A moment bootstrap for the infinite-U Hubbard model on the square-octagon lattice at n = 1/2

Spin-½ electrons move on an infinite two-dimensional lattice with sites A, B, C and D in each cell, and the operators c are projected so that no site is doubly occupied. Each cell's bonds, with the far end's cell offset in brackets, are of two types:
  α (in squares): A–B, A–D, B–C, C–D
  β (between squares): A–C(1,0), B–D(0,1)
Each site has three bonds.

  H = −Σ_bonds t T_ij,

with T_ij = Σ_σ (c†_iσ c_jσ + h.c.) and n_i = n_i↑ + n_i↓. Here t = 1. There are n = 1/2 electrons per site, or 2 per cell, and e is the ground-state energy per site. Which families of operators raise the lower bound on e most?

Bounds on e are rounded outwards (lower ones down, upper ones up), and a tiny safety margin can shift even round values. Gaps and percentages come from the rounded bounds.

For any operators O_a, the matrix ⟨O_a† O_b⟩ is positive semidefinite. The expectation values (moments) of a ground state averaged over the symmetries of H obey this. So the least energy of all symmetric moments that do, and that have the given density, is a lower bound, which a sum of squares certifies. Sites are named by position, so B10 is site B of cell (1,0). The equation of motion
  [c↑(A00), H] = −[c↑(B00) + c↑(D00) + c↑(C10)] + 0.5 n(A00) [c↑(B00) + c↑(D00) + c↑(C10)] − (S(A00)·σ [c(B00) + c(D00) + c(C10)])↑
suggests which O to try, with S_i the spin at i and σ the Pauli matrices.

Positive density matrices on single bonds, kept throughout, give e ≥ −1.5001. At that optimum the amplitudes g = ⟨c†_i↑ c_j↑⟩ around a site have Σg² = 3 × 0.250² ≈ 0.188, about at Pauli's limit ⟨n↑⟩(1 − ⟨n↑⟩) = 0.250 × 0.750 ≈ 0.188. Operators are taken from windows: those of radius 0 to 4, counted in bonds, around the sites A00 C10 hold 2, 6, 12, 22 and 34 sites. Taking as O every c_i and c†_i in the largest window gives −0.9979. That optimum has Σg² = 2 × 0.159² + 0.181² ≈ 0.083. The site is empty, spin up or spin down with probabilities 0.500, 0.250 and 0.250, and Cauchy–Schwarz limits Σg² to 0.500 × 0.250 ≈ 0.125. With windows of radius 0, 1, 2, 3 and 4 this bound is −1.5001, −1.1940, −1.0218, −1.0080 and −0.9979.

Upper bounds come from trial states. Uncorrelated sites, filled at random, have energy 0. A Fermi sea with one fixed spin direction on each site (a net spin of 0.25 per site) gives e ≤ −0.7362. Separate strips holding 11/12 of the bonds, in matrix-product states of bond dimension 120, give e ≤ −0.7815. A gap is the distance from a lower bound to −0.7815, relative to the energy 0.7815 gained over the uncorrelated sites.

Each round now tries every remaining family and keeps the best. One-site operators fill the window of radius 3, and the others that of radius 2, which has 13 bonds. Here a pair i, j is a bond; a triple i, j, k is any three connected sites; l is two bonds from i; ñ_i = n_i − 2/3. Adjoints and all spin components are included. The 5-site ρ is the density matrix of the sites A00 B00 C00 D00 D01. A ground state also has ⟨[H, O]⟩ = 0, which is tried for number-conserving O of low degree whose equation needs no new moments. Trials above a size limit were skipped. Each entry is the rise of the rounded lower bound, in percent of the distance 0.2164 from −0.9979 to the upper bound, and 0 stands for anything under 0.05.
family | new moments at first | round 1 | round 2 | round 3 | round 4 | round 5 | round 6
{n_i, S_i, c†_i c_j} | 181 | 43.9 | 1.0 | 1.2 | 0.3 | 0 | 0
c_i c_j | 36 | 0 | 0.6 | 0 | 0 | 0 | 0
ñ_i c_j | 144 | 31.5 | 4.5 | 2.6 | 1.7 | kept | kept
S_i c_j | 198 | 53.5 | kept | kept | kept | kept | kept
S_i S_j | 51 | 0 | 0 | 0 | 0 | 0 | 0
c_i c_j c_k | 242 | 0 | 0 | 0.6 | 0.3 | 0.2 | 0.2
c_i c_l | 62 | 0 | 0 | 0 | 0 | 0 | 0
ñ_i c_l | 214 | 0.2 | 0.7 | 0.8 | 0.9 | not tried | not tried
S_i c_l | 300 | 2.9 | 4.3 | 5.4 | kept | kept | kept
S_i S_l | 83 | 0 | 0 | 0 | 0 | 0 | 0
5-site ρ | 294 | 49.0 | 5.1 | kept | kept | kept | kept
⟨[H, O]⟩ = 0 | 0 | no equations | no equations | 0.2 | 0.2 | 0.3 | kept
Most of what 5-site ρ offered in round 1 is also supplied by S_i c_j. Most of what {n_i, S_i, c†_i c_j} offered in round 1 is also supplied by S_i c_j.

In the ladder each row adds to those above it. The last columns are some uncertified means at one optimum. Sums and limits use their unrounded values.
added | moments | largest matrix | seconds for this solve alone | lower bound | gap | T_ij on α | T_ij on β | S_i·S_j on α | S_i·S_j on β | Σg² | its Cauchy–Schwarz limit
bonds only | 7 | 2 | <0.1 | −1.5001 | 92% | 1.000 | 1.000 | 0.000 | 0.000 | 0.188 | 0.125
c_i | 49 | 34 | <0.1 | −0.9979 | 28% | 0.636 | 0.724 | −0.035 | −0.027 | 0.083 | 0.125
S_i c_j | 247 | 60 | 0.1 | −0.8822 | 13% | 0.583 | 0.598 | −0.037 | −0.001 | 0.065 | 0.125
5-site ρ | 515 | 60 | 0.4 | −0.8711 | 11% | 0.575 | 0.593 | −0.046 | −0.004 | 0.063 | 0.125
S_i c_l | 974 | 92 | 3 | −0.8594 | 10% | 0.573 | 0.572 | −0.049 | −0.011 | 0.062 | 0.125
ñ_i c_j | 1273 | 118 | 3 | −0.8558 | 9.5% | 0.573 | 0.565 | −0.051 | −0.007 | 0.061 | 0.125
⟨[H, O]⟩ = 0 | 1273 | 118 | 4 | −0.8551 | 9.4% | 0.576 | 0.557 | −0.052 | −0.005 | 0.061 | 0.125
c_i c_j c_k | 1437 | 118 | 5 | −0.8546 | 9.4% | 0.577 | 0.555 | −0.052 | −0.006 | 0.061 | 0.125

From the bound −0.8546 after round 6, leaving out c_i costs 0.0342; S_i c_j costs 0.0247; S_i c_l costs 0.0092; ñ_i c_j costs 0.0037; 5-site ρ costs 0.0032; ⟨[H, O]⟩ = 0 costs 0.0008; c_i c_j c_k costs 0.0005.

The gap 0.0731 of the best bound splits among the terms of H by the difference of their uncertified means:
term | coefficient per site | mean in the bound | in the best trial state | part of the gap
T_ij on α bonds | −1 | 0.577 | 0.634 | −0.057
T_ij on β bonds | −0.5 | 0.555 | 0.295 | 0.130

Result: −0.8546 ≤ e ≤ −0.7815, a gap of 9.4%. The best mean-field energy found, −0.7362, is too high by 0.0453 to 0.1184.